A bulk donor with uniaxial chiral spin–orbit coupling, in a Zeeman field

In effective atomic units, H = ½p² + 1.5(σ_xp_x + σ_yp_y) + σ_zp_z − 0.2σ_z − 1/r, with Pauli matrices σ. Enclose E, the lowest level with J_z = L_z + σ_z/2 = 1/2, in the 3D continuum.

Bounds, including intermediate ones, are rounded outwards (lower ones down, upper ones up), and each ε up to which W ≥ 0 is proved is rounded down. Gaps and percentages come from the printed numbers.

Without the attraction, H₀ has the lowest band ½p² − √((1.5p_x)² + (1.5p_y)² + (p_z − 0.2)²). At its minimum the spin makes an angle with the field whose cosine is 0.16, and the energy is E₀ = −1.5²/2 − 0.2²/2.5 = −1.141.

Absorbing the coupling into a matrix gauge field costs at most (1 + 2.25 + 2.25)/2, so the diamagnetic inequality gives E ≥ −0.5 − 2.75 − 0.2 = −3.45. Giving 0.2p² to the attraction puts its lowest level in this sector, n = 1, at −0.5/0.4. Then the band of H₀ − 0.2p² starts at −1.5²/1.2 − 0.6·0.2²/2.5 = −1.8846. Together, E ≥ −3.1346. From above, the trial function e^(−λr) with nℓ, m, spin = 1s, 0, ↑ has ⟨H⟩ = 0.5λ² − λ − 0.2, and λ = 1 gives E ≤ −0.7.

To prove E ≥ ε, show that H − ε has no negative eigenvalue. For a share t of the kinetic energy, write H − ε = [t(p² + λ²)/2 − 1/r] + W. The bracket is diagonal in the Sturmians, which are Coulomb functions with the common exponent λ and ⟨1/r⟩ = 1, here times i^ℓ. Its entries are tλn − 1, with n = radial nodes + ℓ + 1, so only the first few are negative. If W ≥ 0, then W ≥ WP(PWP)⁻¹PW for any projector P (Aronszajn), and with P on a few Sturmians that leaves a finite matrix. For one function φ, with w = ⟨s, Wφ⟩ on each Sturmian s, the determinant changes sign, so that one negative eigenvalue is lifted, if ⟨φ, Wφ⟩ + Σw²/(tλn − 1) < 0. Sturmians left out of a table have w = 0.

Take t = 0.33, λ = 2.2 and ε = −2.54. Then the band of H₀ − 0.165p² starts at −1.5²/1.34 − 0.67·0.2²/2.5 ≥ −1.68983. That is at least ε + tλ²/2 = −1.7414, so W ≥ 0. For the single Sturmian φ with nℓ, m, spin = 1s, 0, ↑,
  Wφ = [1.474/r + 0.12 + 1.5(σ_xp_x + σ_yp_y) + σ_zp_z − 0.2σ_z]φ.
The table has each operator's element between s and φ at λ = 1. By scaling, w is their sum with the weights 0.12/2.2 ≈ 0.054545, 1.5, 1 and −0.2/2.2 ≈ −0.090909, plus 1.474 for s = φ.
s (nℓ, m, spin) | overlap | σ_xp_x + σ_yp_y | σ_zp_z | σ_z | w | tλn − 1 | w²/(tλn − 1)
1s, 0, ↑ | 1 | 0 | 0 | 1 | 1.4376 | −0.274 | −7.5427
2s, 0, ↑ | −√2/2 | 0 | 0 | −√2/2 | 0.025713 | 0.452 | 0.00146
2p, 1, ↓ | 0 | −1 | 0 | 0 | −1.5000 | 0.452 | 4.9779
2p, 0, ↑ | 0 | 0 | √2/2 | 0 | 0.70711 | 0.452 | 1.1062
The last column and ⟨φ, Wφ⟩ = 1.4376 add up to −0.020 < 0. That lifts the bracket's only negative entry, so E ≥ −2.54.

A mixture φ = Σ c·s does better, at t = 0.3, λ = 2 and ε = −2.27. Then the band of H₀ − 0.15p² starts at −1.5²/1.4 − 0.7·0.2²/2.5 ≥ −1.61835. That covers ε + tλ²/2 = −1.67. With ⟨X⟩ for ⟨s, Xφ⟩ at λ = 2,
  w = ⟨s, Wφ⟩ = 1.4·n·c + 0.27⟨1⟩ + 1.5⟨σ_xp_x + σ_yp_y⟩ + ⟨σ_zp_z⟩ − 0.2⟨σ_z⟩.
s (nℓ, m, spin) | c | ⟨1⟩ | ⟨σ_xp_x + σ_yp_y⟩ | ⟨σ_zp_z⟩ | ⟨σ_z⟩ | w | tλn − 1 | w²/(tλn − 1)
1s, 0, ↑ | 5 | 2.500 | −2.000 | −0.7071 | 2.500 | 3.468 | −0.4 | −30.07
2s, 0, ↑ | 0 | −1.768 | 0 | 0 | −1.768 | −0.1238 | 0.2 | 0.077
2p, 1, ↓ | 2 | 2.000 | −5.000 | 0 | −2.000 | −0.9600 | 0.2 | 4.608
2p, 0, ↑ | −1 | −1.0000 | 0 | 3.5355 | −1.0000 | 0.6655 | 0.2 | 2.214
3s, 0, ↑ | 0 | 0 | 1.155 | 0.4082 | 0 | 2.141 | 0.8 | 5.730
3p, 1, ↓ | 0 | −1.000 | 0 | 0 | 1.000 | −0.4700 | 0.8 | 0.2761
3p, 0, ↑ | 0 | 0.5000 | 0 | 0 | 0.5000 | 0.03500 | 0.8 | 0.0015
3d, 1, ↓ | 0 | 0 | 1.4142 | −2.0000 | 0 | 0.1213 | 0.8 | 0.018
3d, 0, ↑ | 0 | 0 | 1.633 | −1.155 | 0 | 1.295 | 0.8 | 2.096
Here Σ cw = 14.75 and the last column sums to −15.05. Their total is negative, so E ≥ −2.27.

Now P takes all Sturmians with n ≤ N. The upper bound is Rayleigh–Ritz's in the same shells, with its own λ, and both are checked in interval arithmetic.
N | functions | λ | t | lower | upper | gap/binding | seconds, given λ
1 | 1 | 2.2 | 0.33 | −2.54 | −0.7 | 1.9 | 0.009
2 | 4 | 2.1 | 0.29 | −2.25 | −1.97 | 0.28 | 0.009
3 | 9 | 2.1 | 0.27 | −2.163 | −2.076 | 0.088 | 0.009
5 | 25 | 2.1 | 0.265 | −2.1306 | −2.1263 | 0.0044 | 0.01
7 | 49 | 2.1 | 0.265 | −2.129066 | −2.12887 | 2.0e-4 | 0.02
10 | 100 | 2.1 | 0.265 | −2.12899742 | −2.12899602 | 1.4e-6 | 0.03
14 | 196 | 2.1 | 0.26 | −2.1289968815 | −2.1289968789 | 2.6e-9 | 0.04
The binding energy obeys 0.9879968789 ≤ E₀ − E ≤ 0.9879968815, and relative gaps use its lower end. The earlier lower bounds fall short of the best upper one by 134% (diamagnetic inequality), 102% (shared kinetic energy), 42% (one-function projection) and 14% (mixture).

Perturbation theory from −1/2 adds −0.2 at first order, and −2.75 (ℓ = 1) at second order. Its total, −3.45, is below the best lower bound by 134% of the binding energy.

Keeping only the lowest angular momenta, at N = 7 and the same λ, with t searched afresh:
max ℓ | its weight in ψ at N = 14 (uncertified) | lower | upper
0 | 0.5843 | −2.52 | −0.6
1 | 0.3751 | −2.184 | −2.078
2 | 0.0294 | −2.142 | −2.108
3 | 0.0104 | −2.1303 | −2.1276
4 | 6.7e-4 | −2.12927 | −2.12840

At N = 7 and λ = 2.1, a small t leaves more Sturmians with tλn < 1, and a large t makes W ≥ 0 fail sooner:
t | 1/(tλ) | W ≥ 0 is proved up to ε = | lower
0.03 | 15.9 | −1.2415 | none found
0.07 | 6.80 | −1.3790 | −2.1358
0.1 | 4.76 | −1.4849 | −2.1303
0.265 | 1.80 | −2.1267 | −2.129066
0.53 | 0.898 | −3.5698 | −3.58

The best Ritz function's moments (uncertified), with the first trial's in brackets, are ⟨1/r⟩ ≈ 1.52 (1.00), ⟨r⟩ ≈ 0.932 (1.50), ⟨σ_xp_x + σ_yp_y⟩ ≈ −1.53 (0), ⟨σ_zp_z⟩ ≈ −0.309 (0) and ⟨σ_z⟩ ≈ 0.347 (1.00).

Other levels, bounded the same way:
sector | level | lower | upper | level − E ≥ | ≤
J_z = −1/2 | 1 | −2.03833 | −2.03832 | 0.09066 | 0.09068
J_z = 3/2 | 1 | −1.64012 | −1.64011 | 0.48887 | 0.48889
J_z = −3/2 | 1 | −1.61277 | −1.61276 | 0.51622 | 0.51624

The sector's lowest level of H + gσ_z is concave in g, and its slope is the mean ⟨σ_z⟩. So the chords between lower bounds at ±g and E ≤ −2.1289968789 enclose that mean.
g | lower at g | lower at −g | mean ≥ | ≤
0.06 | −2.1091943934 | −2.1508191354 | 0.330 | 0.364
0.006 | −2.1269245367 | −2.1310894266 | 0.3453 | 0.3488
0.0006 | −2.1287887368 | −2.1292052282 | 0.34690 | 0.34725